Random isotopes in a harmonic square tube: the zero-point energy

Atoms of mass 1 on the infinite square tube (four legs, joined by a ring of rungs at every step) have one displacement x each. A site has 2 leg bonds and 2 rung bonds. A bond costs ½K(x_i − x_j)², with K = 2 (leg) and 1 (rung), and each site has a tether 2x². Independently, with probability 1/2, each atom has its mass multiplied by 4.
Bound the quantum ground-state energy per atom, e, with ħ = 1.

Bounds and ranges, including those in percent, are rounded outwards (lower ends down, upper ends up). Gaps and other percentages come from the printed bounds.

Let ξ = 1 or 1/4 be the factor on an atom's inverse mass, so that ξ_k = ⟨ξᵏ⟩ = 5/8, 17/32, 65/128, 257/512, 1025/2048. With D the force-constant matrix in mass-weighted coordinates, e = ½ tr √D per atom. This is 1.559931 to 1.559932 if every ξ = 1, and 0.779965 to 0.779966 if every ξ = 1/4. It is jointly concave in the ξ's and, as a trace norm, jointly convex in their square roots. By Jensen's inequality, the uniform crystal with ξ = 5/8 gives e ≤ 1.2333, and that with ξ = 9/16 = ⟨√ξ⟩² gives e ≥ 1.1699. The latter is also the energy of two pure domains, up to rounding.

At most μ₀ = 1 mode per atom can have ω > 0. The moments μ_k = tr Dᵏ per atom are sums over closed walks on the atoms. Staying has the weight 10/m, and stepping along a bond −K/m. Using one atom j times brings a factor ξ_j:
μ₁ = 10ξ₁ = 25/4
μ₂ = 100ξ₂ + 10ξ₁² = 1825/32
μ₃ = 1000ξ₃ + 300ξ₁ξ₂ = 38875/64
μ₄ = 10000ξ₄ + 4000ξ₁ξ₃ + 2034ξ₂² + 132ξ₁²ξ₂ + 34ξ₁⁴ = 14122377/2048
μ₅ = 100000ξ₅ + 50000ξ₁ξ₄ + 51700ξ₂ξ₃ + 3300ξ₁²ξ₃ + 3300ξ₁ξ₂² + 1700ξ₁³ξ₂ ≈ 81139.43

Now 2e sums ω over the modes, and μ_k sums ω²ᵏ. By Hölder's inequality, e ≤ ½√(μ₀μ₁) ≤ 1.2500 and e ≥ ½√(μ₁³/μ₂) ≥ 1.0345. Polynomials that are nonnegative for ω ≥ 0 and have no odd power beyond ω, summed over the modes, do better:
(ω − 1.5)²(ω − 3.5)²(ω² + 10ω + 30.25) = ω⁶ − 34.25ω⁴ + 576.4375ω² − 1312.5ω + 833.765625 ≥ 0, so 2625e ≤ 833.765625μ₀ + 576.4375μ₁ − 34.25μ₂ + μ₃, or e ≤ 1.1774.
ω(ω − 2)²(ω − 4)²(11ω³ + 132ω² + 556ω + 864) = 11ω⁸ − 456ω⁶ + 6576ω⁴ − 47360ω² + 55296ω ≥ 0, so 110592e ≥ 47360μ₁ − 6576μ₂ + 456μ₃ − 11μ₄, or e ≥ 1.1040.

Such polynomials with n double roots need the moments up to μ_2n, and the best roots are Gauss nodes. The moments are exact, from an expansion in the fluctuations of ξ with the listed number of terms.
n | μ_2n/μ_(2n−1) | terms | e ≥ | e ≤ | gap/upper bound | seconds from n − 1 to n
2 | 11.4 | 365 | 1.139 | 1.176 | 3.1% | 0.003
3 | 12.1 | 1932 | 1.1657 | 1.1716 | 0.50% | 0.006
4 | 12.5 | 9233 | 1.16929 | 1.17106 | 0.15% | 0.02
5 | 12.9 | 41046 | 1.17034 | 1.17090 | 0.048% | 0.08
6 | 13.2 | 176404 | 1.170756 | 1.170873 | 0.010% | 0.4
8 | 13.5 | 2921874 | 1.170852 | 1.170866 | 0.0012% | 10
In all, 1.170852 ≤ e ≤ 1.170866.

The random mixture lies 0.077% to 0.079% above two pure domains, so zero-point motion strictly favours demixing. At other probabilities, with n = 7:
probability | μ₁ | μ₂ | e ≥ | e ≤ | excess over domains
0.1 | 9.25 | 99.18125 | 1.482259 | 1.482270 | 0.021% to 0.023%
0.25 | 8.125 | 83.164 | 1.365610 | 1.365634 | 0.049% to 0.051%
0.75 | 4.375 | 31.602 | 0.975599 | 0.975643 | 0.065% to 0.071%
0.9 | 3.25 | 16.68125 | 0.858258 | 0.858292 | 0.034% to 0.039%